Six spin-polarized fermions on Haldane's sphere at 2l = 12 with Gaussian repulsion in the n = 1 level

N = 6 spin-polarized fermions share the 13 orbitals of one Landau level on a sphere, a finite shell with l = 6. That is one flux quantum above the value 2l = (5/2) N − 4 of Jain's ν = 2/5 state. With n_m the number of pairs of angular momentum 2l − m (m odd), and Haldane's pseudopotentials V_m as coefficients,
H = 0.509 n₁ + 0.372 n₃ + 0.275 n₅ + 0.21 n₇ + 0.17 n₉ + 0.149 n₁₁.
These are the rounded values for exp(−r²/8) in the n = 1 Landau level, with r the chord in magnetic lengths ℓ and radius √5. There is no neutralizing background. Bound the ground-state energy E.

Bounds are rounded outwards (lower ones down, upper ones up), and the certificate's constant down. Gaps come from the printed numbers, and the shares of the excess are rounded to sum to 100%.

The 6 numbers n_m ≥ 0 sum to 15. Spread evenly over the pair states they give 5.163, the mean energy of all 1,716 states. The occupations 1100000111100 of the L_z orbitals give E ≤ 4.838. An unrestricted determinant (0.2 s) gives E ≤ 4.813. The best vector in 94 occupation states (20 ms) gives E ≤ 4.709. Gaps to the best upper bound are given as shares of the 0.454 gained below that mean.

Minimizing ⟨H⟩ over mean n_m, under conditions that every state obeys, bounds E from below. The rank-k density multipole has the square G_k = 6 + 2 Σ R_k(m) n_m ≥ 0, where the 6j symbol in R_k(m) = 13(−1)^m{6 6 12−m; 6 6 k} makes it a polynomial in x = (12 − m)(13 − m)/84 − 1: R₁ = x, R₂ = (84 x² + x − 28)/55.
With G₁ alone, the minimum 4.604 has n₃ = 84/17 and n₅ = 171/17, where R₁ ≈ 0.071, −0.333 and G₁ = 0. Dually, with rounded multipliers, every V_m ≥ 0.3548 + 0.2396 R₁, and Σ R_k n_m ≥ −3, so E ≥ 15·0.3548 − 3·0.2396 ≥ 4.603.
With G₁ and G₂ alone, the minimum 4.679 has n₁ ≈ 3.06, n₅ = 180/19 and n₇ = 42/17, where R₂ ≈ 0, −0.345, 0.110 and G₁ = G₂ = 0. Dually, again with rounded multipliers, every V_m ≥ 0.3669 + 0.2486 R₁ + 0.0262 R₂, so E ≥ 15·0.3669 − 3·0.2748 ≥ 4.679.
With G₁, …, G₁₀ alone, the minimum 4.680 has n₁ ≈ 2.66, n₃ ≈ 1.40, n₅ ≈ 8.05, n₇ ≈ 2.58 and n₉ ≈ 0.324, where R₁₀ ≈ −0.001, −0.039, −0.276, −0.334, 0.429 and G₁ = G₂ = G₅ = G₁₀ = 0.
Each row gives the bound, and the multipole that its minimum violates most, both from unrounded n_m.
conditions | E ≥ | gap | worst multipole | time
G_k, k ≤ 1 | 4.604 | 23% | G₂ = −5.9 | <1 ms
G_k, k ≤ 2 | 4.679 | 6.6% | G₅ = −2.4 | <1 ms
G_k, k ≤ 3 | 4.679 | 6.6% | G₅ = −2.4 | <1 ms
G_k, k ≤ 4 | 4.679 | 6.6% | G₅ = −2.4 | <1 ms
G_k, k ≤ 5 | 4.679 | 6.6% | G₁₀ = −0.56 | <1 ms
G_k, k ≤ 6 | 4.679 | 6.6% | G₁₀ = −0.56 | <1 ms
G_k, k ≤ 8 | 4.679 | 6.6% | G₁₀ = −0.56 | <1 ms
G_k, k ≤ 10 | 4.680 | 6.4% | all ≥ 0 | 1 ms
Onsager's choice, subtracting the potential's own multipole expansion, gives 4.675 (gap 7.5%).

A rounded certificate for the full linear program subtracts
0.1243 G₁ + 0.0129 G₂ + 0.0002 G₅ + 0.0004 G₁₀
from H, leaving the constant −0.82680 and pair energies ≥ 0.36706. So E ≥ 15·0.36706 − 0.82680 ≥ 4.679. The best trial state's excess of 0.030 over that sits, by unrounded values, in G₂ (68%), G₁ (20%), G₅ (4%) and G₁₀ (4%), with the other 4% in smaller terms. The unrounded certificate, which isn't printed, proves the stronger 4.680.

For cubic O, O†O + OO† has no three-body part, so it constrains the n_m too. Its positivity for O = a†a†a† (T1: 13 blocks up to 2×2, 20 ms) gives 4.693 (gap 3.5%). Adding O = a†a†a (T2: 17 blocks up to 6×6, 50 ms) gives 4.696 (gap 2.9%). In all, 4.696 ≤ E ≤ 4.709, with the lower bound from the run with T2, whose own certificate isn't printed.

The mean n_m at each optimum, and the structure factor from all the unrounded n_m (uncertified):
m | x | spread evenly | linear program | + T1, T2 | best trial
1 | 0.57 | 4.42 | 2.66 | 1.53 | 2.08
3 | 0.07 | 3.65 | 1.40 | 6.19 | 4.83
5 | −0.33 | 2.88 | 8.05 | 2.57 | 3.44
7 | −0.64 | 2.12 | 2.58 | 2.80 | 3.04
9 | −0.86 | 1.35 | 0.32 | 1.75 | 1.40
11 | −0.98 | 0.58 | 0 | 0.17 | 0.21
G_k/6 for k = 1, …, 12, linear program: 0, 0, 1.93, 0.52, 0, 1.05, 1.38, 0.76, 0.10, 0, 0.41, 0.85.
+ T1, T2: 0.00, 0.17, 0.95, 1.13, 1.38, 0.54, 0.31, 0.35, 0.54, 0.60, 0.37, 0.63.
Best trial: 0.01, 0.25, 1.11, 0.88, 1.06, 0.68, 0.49, 0.50, 0.53, 0.46, 0.37, 0.65.

Adding ⟨H⟩ ≤ 4.709 and extremizing each quantity proves that every ground state has 1.13 ≤ ⟨n₁⟩ ≤ 2.90, 2.58 ≤ ⟨n₃⟩ ≤ 7.25, 2.19 ≤ ⟨G₃⟩ ≤ 8.61 and G₁ ≤ 0.118. As L(L + 1) = 42 G₁ and no level has L = 0, its angular momentum is L = 1, out of a possible 21.